Relaxation rate of a birth–death process with self-repressed production

A count n = 0, 1, 2, … rises by one at rate b(n) = n²/(n² + 16) + 4/(n + 6) (cooperative self-activation + self-repressed production) and falls by one at rate d(n) = 0.25n (decay). Bound the generator's gap Δ, with no cut-off on n.

Bounds are rounded outwards (lower ones down, upper ones up), and the constant B in Hardy's inequality is rounded up. Percentages come from the printed bounds.

For any observable f, the differences f(n+1) − f(n) decay under a tridiagonal matrix whose row n is −d(n), a(n) = b(n) + d(n+1), −b(n+1). Constants drop out, so its lowest level is Δ. A positive trial vector with successive ratios v(n) gives Chen's Barta-type bound Δ ≥ inf κ(n), κ = a(n) − d(n)/v(n−1) − b(n+1)v(n).
With v = 1, κ = (n⁶ + 15n⁵ + 117n⁴ + 449n³ + 874n² − 816n + 13088)/[4(n + 7)(n + 6)(n² + 2n + 17)(n² + 16)], and runs 0.286, 0.180, 131/900, 139/900, 0.177, 0.198, …. Its least value is at n = 2, so Δ ≥ 131/900.

From π(n+1)/π(n) = b(n)/d(n+1), the equilibrium π runs 0.059, 0.156, 0.197, 0.184, 0.148, 0.107, 0.069, 0.041, 0.022, 0.010, 0.0046, …, with median 3. Hardy's inequality gives Δ ≥ 1/(4B), where B is the largest product of a tail's probability and the resistance Σ1/(πb) between it and the median. From the unrounded π, the largest on each side are 0.215 × 17.4 for n ≤ 1 and 0.256 × 14.3 for n ≥ 5. So Δ ≥ 1/(4 × 3.75) ≥ 0.0666.

To force κ ≥ x, take p(n) = b(n+1)v(n) from the pivots p(n) = a(n) − x − b(n)d(n)/p(n−1). Long values of b, d and a are shown to five digits, but used unrounded:
n | b | d | a | p at x = 0.181, rounded down | at 0.183, up
0 | 2/3 | 0 | 11/12 | 0.7356 | 0.7337
1 | 75/119 | 0.25 | 269/238 | 0.735 | 0.7326
2 | 0.7 | 0.5 | 1.45 | 0.7928 | 0.7893
3 | 181/225 | 0.75 | 406/225 | 0.8624 | 0.8571
4 | 0.9 | 1 | 2.15 | 0.9254 | 0.917
5 | 439/451 | 1.25 | 2231/902 | 0.9775 | 0.9636
6 | 40/39 | 1.5 | 433/156 | 1.02 | 0.9961
7 | 69/65 | 1.75 | 199/65 | 1.059 | 1.014
8 | 38/35 | 2 | 467/140 | 1.104 | 1.012
9 | 1.1017 | 2.25 | 3.6017 | – | 0.9693
10 | 129/116 | 2.5 | 112/29 | – | 0.8109
11 | 1.1185 | 2.75 | 4.1185 | – | 0.1424
12 | 101/90 | 3 | 787/180 | – | −19.45
As p(8) ≥ b(9), continue with v = 1. Then κ(9 + j) − 0.181 ≥ (69j⁶ + 4761j⁵ + 141379j⁴ + 2252859j³ + 19877160j² + 89779708j + 158381120)/[1000(j + 16)(j + 15)(j² + 20j + 116)(j² + 18j + 97)] ≥ 0, so Δ ≥ 0.181. The pivot −19.45 shows that a finite block has a level at or below 0.183, so Δ ≤ 0.183.

The same two tests, with x optimized:
pivots kept | tail v | Δ ≥ | Δ ≤ | width over the best upper bound | seconds
3 | 1 | 0.154 | 0.447 | 161% | 0.3
5 | 1 | 0.169 | 0.284 | 63% | 0.4
8 | 1 | 0.1799 | 0.202 | 12% | 0.3
10 | 1 | 0.18172 | 0.1871 | 3.0% | 0.3
13 | 1 | 0.182098 | 0.18244 | 0.19% | 0.3
15 | 1 | 0.182113 | 0.182150 | 0.020% | 0.3
18 | 1 | 0.182114 | 0.182116 | 0.0011% | 0.4

So 0.182114 ≤ Δ ≤ 0.182116, a width of 0.0011% of the upper bound. Hardy reaches 37% of that bound, and v = 1 reaches 80%. The test function n has ⟨b⟩/Var n ≈ 0.818/4.47, about 1.00 times that bound (uncertified).